A stack of four layers of electrons and holes

Fermions with the Coulomb interaction fill parallel planes, each with density 1/(πr_s²) and a neutralizing background in that plane, with no tunnelling. In Hartree units, we bound the ground-state energy per particle, ε, for d = 5, 8 and 20.

Layer | Height z | Charge | r_s | Flavours | Principal masses
1 | 0 | −1 | 15 | 2 | 1, 2
2 | d | −1 | 10 | 2 | 1, 4
3 | 2d | 1 | 8 | 2 | 1
4 | 3d | 1 | 8 | 2 | 2

Bounds on ε are rounded outwards (lower ones down, upper ones up). Gaps and the trial's gain come from the printed numbers.

A layer with ν flavours has kinetic energy at least t = 1/(ν m r_s²), and its Fermi sea has the exchange energy −8/(3π√ν r_s), with m the masses' geometric mean and exchange reduced by the ellipse. From above, each layer is independently a sea, a polarized sea or a crystal (a polarized determinant of Gaussians on a triangular lattice). Let x be its share of the particles.

Layer | Share x | t | Exchange | Best state | Kinetic | Potential
1 | 64/658 | 0.00157 | −0.0397 | crystal | 0.007889 | −0.067531
2 | 144/658 | 0.00250 | −0.0583 | crystal | 0.012518 | −0.099402
3 | 225/658 | 0.00781 | −0.0750 | crystal | 0.022427 | −0.117912
4 | 225/658 | 0.00391 | −0.0750 | crystal | 0.015647 | −0.124253
So Σxt = 0.00471 and ε ≤ −0.0946.

From below (Onsager, Lieb–Narnhofer), smear each charge of layer i, and its background, over a ball of radius Rᵢ, and let zᵢⱼ be the layers' distances. By Newton's theorem that can only lower repulsion, and leaves attraction alone if Rᵢ + Rⱼ ≤ zᵢⱼ. The smeared energy is positive, once the self-energies 3x/(5R) are added. A sheet's potential is −2πn|z|, so unsmearing the backgrounds costs xᵢ⟨|zᵢⱼ + h − h′| − zᵢⱼ⟩/r_s,j² for each ordered pair of layers, h and h′ being heights in their balls. Within a layer that's 18xR/(35r_s²). For hollow shells 3/5 and 18/35 become 1/2 and 2/3.

d = 5 | 1 | 2 | 3 | 4
R | 7.3 | 2.3 | 2.7 | 7.2
R/r_s | 0.49 | 0.23 | 0.34 | 0.90
self-energy | 0.00799 | 0.05709 | 0.07599 | 0.02850
own background | 0.00162 | 0.00259 | 0.00742 | 0.01978
Opposite charges about touch for 1–3 (7.3 + 2.7 ≤ 10) and 2–3 (2.3 + 2.7 ≤ 5). The overlap 3–4 (2.7 + 7.2 > 5) costs 0.00184 and 1–2 (7.3 + 2.3 > 5) costs 0.00032. So ε ≥ 0.00471 − 0.16957 − 0.03141 − 0.00216, which certifies −0.1985.

d = 8 | 1 | 2 | 3 | 4
R | 11.6 | 3.7 | 4.3 | 8.1
R/r_s | 0.77 | 0.37 | 0.54 | 1.0
self-energy | 0.00503 | 0.03549 | 0.04771 | 0.02533
own background | 0.00258 | 0.00416 | 0.01182 | 0.02226
Opposite charges about touch for 1–3 (11.6 + 4.3 ≤ 16) and 2–3 (3.7 + 4.3 ≤ 8). The overlap 1–2 (11.6 + 3.7 > 8) costs 0.00049 and 3–4 (4.3 + 8.1 > 8) costs 0.00041. So ε ≥ 0.00471 − 0.11356 − 0.04082 − 0.00090, which certifies −0.1506.

d = 20 | 1 | 2 | 3 | 4
R | 15.7 | 10.7 | 8.6 | 8.6
R/r_s | 1.0 | 1.1 | 1.1 | 1.1
self-energy | 0.00372 | 0.01227 | 0.02386 | 0.02386
own background | 0.00349 | 0.01204 | 0.02363 | 0.02363
The overlap 1–2 (15.7 + 10.7 > 20) costs 0.00002. So ε ≥ 0.00471 − 0.06371 − 0.06279 − 0.00002, which certifies −0.1219.

ε ≥ | d = 5 | d = 8 | d = 20
equal shells | −0.2175 (R = 2.5) | −0.1558 (R = 4) | −0.1285 (R = 7.5)
unequal shells | −0.1815 | −0.1440 | −0.1268
unequal balls | −0.1985 | −0.1506 | −0.1219
best gap/0.0993, the trial's gain over Σxt | 88% | 50% | 27%